Ground-state phase diagram of the hard-core lattice gas on the centred rectangular lattice

The infinite centred rectangular lattice consists of the integer points (x, y) with x + y even, with metric R² = x² + 2y². Each site has an occupation n = 0 or 1, and H = Σ V nᵢnⱼ − Σ μ nᵢ, counting each pair once, with couplings labelled by symmetry class. No two particles may form a pair of class 1 or 2.

class | R² | example | pairs per site
1 | 3 | (0,0) to (1,1) | 2
2 | 4 | (0,0) to (2,0) | 1
3 | 8 | (0,0) to (0,2) | 1
5 | 12 | (0,0) to (2,2) | 2

Bound the ground-state energy per site, E₀, for all real V₃, V₅ and μ.

With spatial averages θ = ⟨n⟩ and P = ⟨nᵢnⱼ⟩, the energy per site is E = −μθ + V₃P₃ + 2V₅P₅. An inequality that holds in every state of a small cluster can be averaged over all the cluster's symmetry images. That makes it a linear constraint on these moments in any configuration, periodic or not. Below, a, b, c, … are the values on a cluster's sites, in order, and brackets give the classes of their pairs.

On the right triangle a (0,0), b (2,0), c (0,2) [ab excluded; ac in class 3; bc in 5], the integer N = a+b−c has ⟨N⟩ = θ and ⟨N²⟩ = 3θ − 2P₃ − 2P₅, so N(N−1) ≥ 0 gives L₁ = θ − P₃ − P₅ ≥ 0.
On the rhombus a (1,−1), b (0,0), c (2,0), d (1,1) [ab, ac, bc, bd, cd excluded; ad in 3], N = a+b+c+d has ⟨N⟩ = 4θ and ⟨N²⟩ = 4θ + 2P₃, so (N−1)(N−2) ≥ 0 gives L₂ = 1 − 4θ + P₃ ≥ 0.
On a (0,0), b (2,0), c (1,1), d (0,2), e (2,2) [ab, ac, bc, cd, ce, de excluded; ad, be in 3; ae, bd in 5], N = a+b+c+d+e has ⟨N⟩ = 5θ and ⟨N²⟩ = 5θ + 4P₃ + 4P₅, so (N−1)(N−2) ≥ 0 gives L₃ = 1 − 5θ + 2P₃ + 2P₅ ≥ 0.

These, with the obvious P₃ ≥ 0 and P₅ ≥ 0, enclose a polytope with 5 vertices. As E is linear, its least value at a vertex bounds E₀ from below.

vertex | k with Lₖ = 0 | θ | P₃ | P₅ | E
I | 1 | 0 | 0 | 0 | 0
II | 1, 2, 3 | 1/3 | 1/3 | 0 | (V₃ − μ)/3
III | 1, 2 | 1/4 | 0 | 1/4 | (2V₅ − μ)/4
IV | 2, 3 | 1/4 | 0 | 1/8 | (V₅ − μ)/4
V | 3 | 1/5 | 0 | 0 | −μ/5

Periodic structures realize these:
I: the empty lattice.
II: particles only where x ≡ 0 mod 3 (3-site cell).
III: particles only at (0,0), with periods (2,2), (2,−2) (4-site cell).
IV: particles only where 3x − y ≡ 0 mod 8 (4-site cell).
V: particles only where 2x + y ≡ 0 mod 5 (5-site cell).

As all 5 are realized, the bound is always exact. A realized vertex is a ground state wherever no adjacent vertex (in brackets) is lower:
I: V₃ ≥ μ (II), 2V₅ ≥ μ (III), μ ≤ 0 (V).
II: μ ≥ V₃ (I), 6V₅ + μ ≥ 4V₃ (III), 3V₅ + μ ≥ 4V₃ (IV), 2μ ≥ 5V₃ (V).
III: μ ≥ 2V₅ (I), 4V₃ ≥ 6V₅ + μ (II), V₅ ≤ 0 (IV).
IV: 4V₃ ≥ 3V₅ + μ (II), V₅ ≥ 0 (III), μ ≥ 5V₅ (V).
V: μ ≥ 0 (I), 5V₃ ≥ 2μ (II), 5V₅ ≥ μ (IV).

The last table starts from the box in which each moment has its own range, and admits the Lₖ by cluster size. It counts the region's vertices and those that a structure realizes. The searches whose results were kept took under 0.01 s, with candidate clusters and inequalities already listed.

inequalities | vertices | realized | relative volume
none | 8 | 1 | 320
up to 3 sites | 4 | 1 | 53.3
up to 4 sites | 4 | 3 | 1.11
up to 5 sites | 5 | 5 | 1.00